Building the Kantorovich potential of three electrons on 9 sites of a simple cubic lattice

A finite lattice model has three electrons, at most one per site. The sites are A (1,1,0), B (1,0,1), C (2,0,1), D (0,1,1), E (1,1,1), F (2,1,1), G (2,2,1), H (1,0,2), J (2,0,2). The Coulomb pair energy 120/r is rounded to w = 120, 85, 69, 60, 54, 49 at squared distances r² = 1, 2, 3, 4, 5, 6. The mean occupations are ρ = A 0.7, B 0.3, C 0.2, D 0.6, E 0.4, F 0.2, G 0.3, H 0.2, J 0.1. A plan is a mixture of configurations (lists of occupied sites) with these means, and V is the least mean repulsion of any plan. No quantum state with these occupations has less.

The pair energies are
   B   C  D   E   F   G   H   J
A 85  69 85 120  85  69  54  49
B    120 85 120  85  54 120  85
C        54  85 120  60  85 120
D           120  60  54  69  49
E               120  85  85  69
F                   120  69  85
G                        49  54
H                           120

Given any potential u on the sites, call a configuration's repulsion minus its sum of u its net energy. If c is the lowest of the 84 net energies, averaging gives V ≥ c + Σ u_i ρ_i. Start from the Hartree potential Σ_{j≠i} w_ij ρ_j, rounded: u = A 192, B 248, C 222, D 191, E 282, F 251, G 182, H 207, J 198. The lowest is EFH, with c = 274 − 282 − 251 − 207 = −466, so V ≥ −466 + 646.6 = 180.6.

If every lowest configuration has at most k electrons in a set S, but ρ(S) > k, raising u on S by δ gains δ(ρ(S) − k), until a fuller configuration ties. Each step scans many sets for an S with a large gain. It lists the configurations that are lowest, then one that ties with them soonest and its present net energy. A site written twice counts double, and is raised by 2δ.
1. S = ADE has ρ = 1.7 but gets 1 from EFH. CDE has 2 there, at 259 − 222 − 191 − 282 = −436, so δ = 30. Now u = (222, 248, 222, 221, 312, 251, 182, 207, 198), c = −496, V ≥ 201.6.
2. S = ADG has ρ = 1.6 but gets at most 1 from CDE, EFH. ADF has 2 there, at 230 − 222 − 221 − 251 = −464, so δ = 32. Now u = (254, 248, 222, 253, 312, 251, 214, 207, 198), c = −528, V ≥ 220.8.
3. S = ABCGH has ρ = 1.7 but gets 1 from ADF, CDE. BDG has 2 there, at 193 − 248 − 253 − 214 = −522, so δ = 6. Now u = (260, 254, 228, 253, 312, 251, 220, 213, 198), c = −534, V ≥ 225.
4. S = H has ρ = 0.2 but gets none from ADF, BDG, CDE. AEH has 1 there, at 259 − 260 − 312 − 213 = −526, so δ = 8. Now u = (260, 254, 228, 253, 312, 251, 220, 221, 198), c = −534, V ≥ 226.6.
5. S = ABCEFG has ρ = 2.1 but gets 2 from ADF, AEH, BDG, CDE, EGH. CEG has 3 there, at 230 − 228 − 312 − 220 = −530, so δ = 4. Now u = (264, 258, 232, 253, 316, 255, 224, 221, 198), c = −542, V ≥ 227.
6. S = ABCJ has ρ = 1.3 but gets at most 1 from ADF, AEH, BDG, CDE, CEG, EGH. ACD has 2 there, at 208 − 264 − 232 − 253 = −541, so δ = 1. Now u = (265, 259, 233, 253, 316, 255, 224, 221, 199), c = −543, V ≥ 227.3.
7. S = J has ρ = 0.1 but gets none from ACD, ADF, AEH, BDG, CDE, CEG. AEJ has 1 there, at 238 − 265 − 316 − 199 = −542, so δ = 1. Now u = (265, 259, 233, 253, 316, 255, 224, 221, 200), c = −543, V ≥ 227.4.
8. S = ABBCEF has ρ = 2.1 but gets 2 from ACD, ADF, AEH, AEJ, BDG, CDE, CEG. ABG has 3 there, at 208 − 265 − 259 − 224 = −540, so δ = 3. Now u = (268, 265, 236, 253, 319, 258, 224, 221, 200), c = −549, V ≥ 227.7.

The lowest configurations can now be mixed into ρ, and such a plan attains the bound:
probability | configuration | repulsion | sum of u
0.3 | BDG | 85 + 54 + 54 = 193 | 742
0.2 | ADF | 85 + 85 + 60 = 230 | 779
0.2 | AEH | 120 + 54 + 85 = 259 | 808
0.1 | ACD | 69 + 85 + 54 = 208 | 757
0.1 | ACE | 69 + 120 + 85 = 274 | 823
0.1 | AEJ | 120 + 49 + 69 = 238 | 787
Hence V = 0.3·193 + 0.2·230 + 0.2·259 + 0.1·208 + 0.1·274 + 0.1·238 = 227.7, which is 95.5 below the mean field, Σ_{i<j} w_ij ρ_i ρ_j = 323.2. Relative to that 95.5, the gap was 49% initially, 7.2% after step 2, 1.2% after step 4, 0.42% after step 6 and 0.31% after step 7.

An error in the potential leaves the bound valid, at this price:
change | a lowest configuration | change in c | change in Σ u_i ρ_i | loss
u_A + 5 | ABG | −5 | 3.5 | 1.5
u_A − 5 | BDG | 0 | −3.5 | 3.5
u_E + 5 | ACE | −5 | 2 | 3
u_E − 5 | ABG | 0 | −2 | 2
u_G + 5 | ABG | −5 | 1.5 | 3.5
u_G − 5 | ACD | 0 | −1.5 | 1.5
u_F + 5 | ADF | −5 | 1 | 4
u_F − 5 | ABG | 0 | −1 | 1